Choosing moments to bound the energy of the cation of p-quinone methide in the Pariser–Parr–Pople model

The neutral parent is C₇H₆O, with the SMILES C=C1C=CC(=O)C=C1. Its eight heavy atoms, numbered in that order, have one π orbital each, and the eight bonds are 1–2–3–4–5–6, 7–8, 2–8 and 5–7. The Hamiltonian is H = −t Σ hᵢⱼ + Σ εᵢnᵢ + U Σ nᵢ↑nᵢ↓ + Σ Vᵢⱼ(nᵢ − 1)(nⱼ − 1), where hᵢⱼ = Σσ (c†ᵢσ cⱼσ + h.c.) hops along a bond. Here t = 2.4 eV and U = 11.26 eV. The site energy εᵢ is −4 eV on oxygen 6, and 0 elsewhere. The geometry is idealized as flat, with bonds of 1.4 Å, regular rings and radial bonds from the rings. The last sum has each pair of atoms once. At r Å apart, Vᵢⱼ is Ohno's form U/√(1 + (Ur/14.4)²) rounded to 0.01 eV, which at the shortest distances gives 7.59 eV at 1.40 Å, 5.25 eV at 2.425 Å and 4.68 eV at 2.80 Å.

E₀ is the lowest energy of this finite lattice model with seven π electrons. Which of 10 families of constraints raise a lower bound on it most?

Bounds are rounded outwards (lower ones down, upper ones up), and in the table of candidates, shares between 1.5% and 2% are rounded down. Unless stated otherwise, gaps and percentages come from the printed numbers.

The Hückel levels are −5.852, −4.505, −2.400, −2.242, 0.192, 2.400, 3.280 and 5.126 eV, so seven free electrons leave an open shell, with one in the orbital at −2.242 eV, at a total of −27.76 eV. With the interaction, the best determinant found gives E₀ ≤ −21.5118 eV, and a Lanczos vector of spin 1/2 over 3920 determinants gives E₀ ≤ −22.4038 eV. Their difference, 0.8920 eV, serves as the correlation energy.

A ground state chosen with total Sᶻ = ½ makes the matrix ⟨A†B⟩ positive semidefinite for A, B in any list of operators, and has ⟨A†(Σnᵢ − 7)⟩ = ⟨A†(Sᶻ − ½)⟩ = 0, so the least ⟨H⟩ under these conditions is a lower bound. The first list has 1, cᵢσ, nᵢ, nᵢ↑nᵢ↓, cᵢ↑cᵢ↓, the spins Sᵢ and their adjoints. Averaging over the symmetry (3↔8, 4↔7) leaves 246 unknown moments, and the bound is −28.0153 eV. No state has the optimal moments found. They make atom 6 empty, single and double with probabilities p₀ = 0.010, p₁ = 0.990 and p₂ = 0.000, for which Cauchy–Schwarz limits |⟨h₅₆⟩| to √(8p₁)(√p₀ + √p₂) = 0.28, yet they have 1.42.

At atom 2 the equations of motion are
  [c₂↑, H] = −2.4c₁↑ − 2.4c₃↑ − 2.4c₈↑ + 11.26n₂↓c₂↑ + φc₂↑,
  [n₂↓c₂↑, H] = 11.26n₂↓c₂↑ + φn₂↓c₂↑ − 2.4(n₂↓c₁↑ − S⁻₂c₁↓ + c†₁↓c₂↑c₂↓) − 2.4(n₂↓c₃↑ − S⁻₂c₃↓ + c†₃↓c₂↑c₂↓) − 2.4(n₂↓c₈↑ − S⁻₂c₈↓ + c†₈↓c₂↑c₂↓),
where φ = 7.59(n₁ − 1) + 7.59(n₃ − 1) + 7.59(n₈ − 1) + 5.25(n₄ − 1) + … is the potential of the other atoms.
They suggest some of these 10 candidates, each taken together with adjoints, spin-rotated images and i ↔ j:
- Hubbard operators: nᵢ↓cᵢ↑ on the 8 atoms
- bond hops: c†ᵢσ cⱼσ′ on the 8 bonds
- spin-dressed electrons: Sᶻᵢcⱼ↑ + S⁻ᵢcⱼ↓ on the 8 bonds
- charge-dressed electrons: nᵢcⱼ↑ on the 8 bonds
- pair-dressed holes: c†ⱼ↓cᵢ↑cᵢ↓ on the 8 bonds
- exchange operators: Sᵢ·Sⱼ on the 8 bonds
- spin-dressed Hubbard operators: Sᶻᵢ(nⱼ↓ − ½)cⱼ↑ + S⁻ᵢ(nⱼ↑ − ½)cⱼ↓ on the 8 bonds
- distant spin dressings: Sᶻᵢcₖ↑ + S⁻ᵢcₖ↓ on the 10 pairs i, k two bonds apart
- two-site density matrices: ρ ⪰ 0 on the 8 bonds
- three-site density matrices: ρ ⪰ 0 on the 10 connected triples

Each round tries every candidate left. The table gives the share of the remaining gap that it closes, and the best is kept. A row ends when its family is kept. We stop after six rounds. Figures for sets whose bounds aren't printed use unrounded values.

candidate | round 1 | round 2 | round 3 | round 4 | round 5 | round 6
Hubbard operators | 45% | 13% | 18% | 11% | 23%
bond hops | 73%
spin-dressed electrons | <0.1% | 18% | 33%
charge-dressed electrons | 28% | 7% | 5% | 17%
pair-dressed holes | 27% | 9% | 8% | 16% | 16% | 14%
exchange operators | 0% | 1% | 4% | 2% | 1.7% | 1%
spin-dressed Hubbard operators | <0.1% | 0.2% | 4% | 11% | 10% | 7%
distant spin dressings | <0.1% | 4% | 5% | 9% | 12% | 15%
two-site density matrices | 33% | 1% | 0% | 0% | 0% | 0%
three-site density matrices | 56% | 20%

round | added | moments | largest block | seconds for the kept set | E₀ ≥ | gap/correlation energy
1 | bond hops | 635 | 37 | 1 | −23.8926 | 167%
2 | three-site density matrices | 1405 | 37 | 5.0 | −23.5990 | 134%
3 | spin-dressed electrons | 1547 | 37 | 6.3 | −23.2104 | 90%
4 | charge-dressed electrons | 1841 | 37 | 8.7 | −23.0744 | 75%
5 | Hubbard operators | 2011 | 37 | 11 | −22.9220 | 58%
6 | distant spin dressings | 2811 | 42 | 20 | −22.8460 | 50%

The spin-dressed electrons work together with the bond hops: they raise the bound by 0.002 eV in round 1, but by 0.267 eV in round 2. Once the bond hops are in, the gain from three-site density matrices falls from 3.115 eV to 0.2936 eV. Leaving one family out of the final set multiplies its gap by 2.1 (bond hops), 1.23 (three-site density matrices), 1.46 (spin-dressed electrons), 1.48 (charge-dressed electrons), 1.34 (Hubbard operators) and 1.17 (distant spin dressings).

Here are some uncertified moments of the optima found, beside the symmetry-averaged trial state's. Some spin correlations are left out.

moment | round 1 | round 2 | round 6 | trial state
⟨n₁⟩ | 0.678 | 0.649 | 0.607 | 0.573
⟨n₂⟩ | 0.986 | 0.974 | 0.980 | 0.994
⟨n₃⟩ | 0.866 | 0.882 | 0.891 | 0.890
⟨n₄⟩ | 0.852 | 0.868 | 0.882 | 0.895
⟨n₅⟩ | 0.825 | 0.810 | 0.800 | 0.796
⟨n₁↑n₁↓⟩ | 0.021 | 0.024 | 0.026 | 0.026
⟨n₂↑n₂↓⟩ | 0.192 | 0.202 | 0.217 | 0.227
⟨n₃↑n₃↓⟩ | 0.108 | 0.120 | 0.141 | 0.152
⟨n₄↑n₄↓⟩ | 0.105 | 0.113 | 0.135 | 0.150
⟨n₅↑n₅↓⟩ | 0.119 | 0.122 | 0.124 | 0.122
⟨h₁₂⟩ | 1.304 | 1.290 | 1.282 | 1.320
⟨h₂₃⟩ | 1.008 | 1.008 | 0.940 | 0.917
⟨h₃₄⟩ | 1.334 | 1.368 | 1.415 | 1.446
⟨h₄₅⟩ | 0.993 | 0.990 | 0.930 | 0.918
⟨h₅₆⟩ | 1.265 | 1.222 | 1.192 | 1.195
⟨S₁·S₂⟩ | – | −0.224 | −0.194 | −0.201
⟨S₂·S₃⟩ | – | −0.152 | −0.111 | −0.097
⟨S₃·S₄⟩ | – | −0.297 | −0.286 | −0.276
⟨S₄·S₅⟩ | – | −0.150 | −0.117 | −0.112

The mean occupations per one-electron orbital, each rounded on its own, are:

level | round 1 | round 2 | round 6 | trial state
−5.852 | 1.893 | 1.873 | 1.862 | 1.867
−4.505 | 1.896 | 1.898 | 1.833 | 1.822
−2.400 | 1.851 | 1.843 | 1.896 | 1.938
−2.242 | 1.174 | 1.218 | 1.147 | 1.155
0.192 | 0.142 | 0.127 | 0.175 | 0.126
2.400 | 0.002 | 0.002 | 0.050 | 0.050
3.280 | 0.019 | 0.012 | 0.022 | 0.027
5.126 | 0.024 | 0.028 | 0.016 | 0.016

With the multipliers checked in interval arithmetic, the families kept give −22.8460 ≤ E₀ ≤ −22.4038 eV.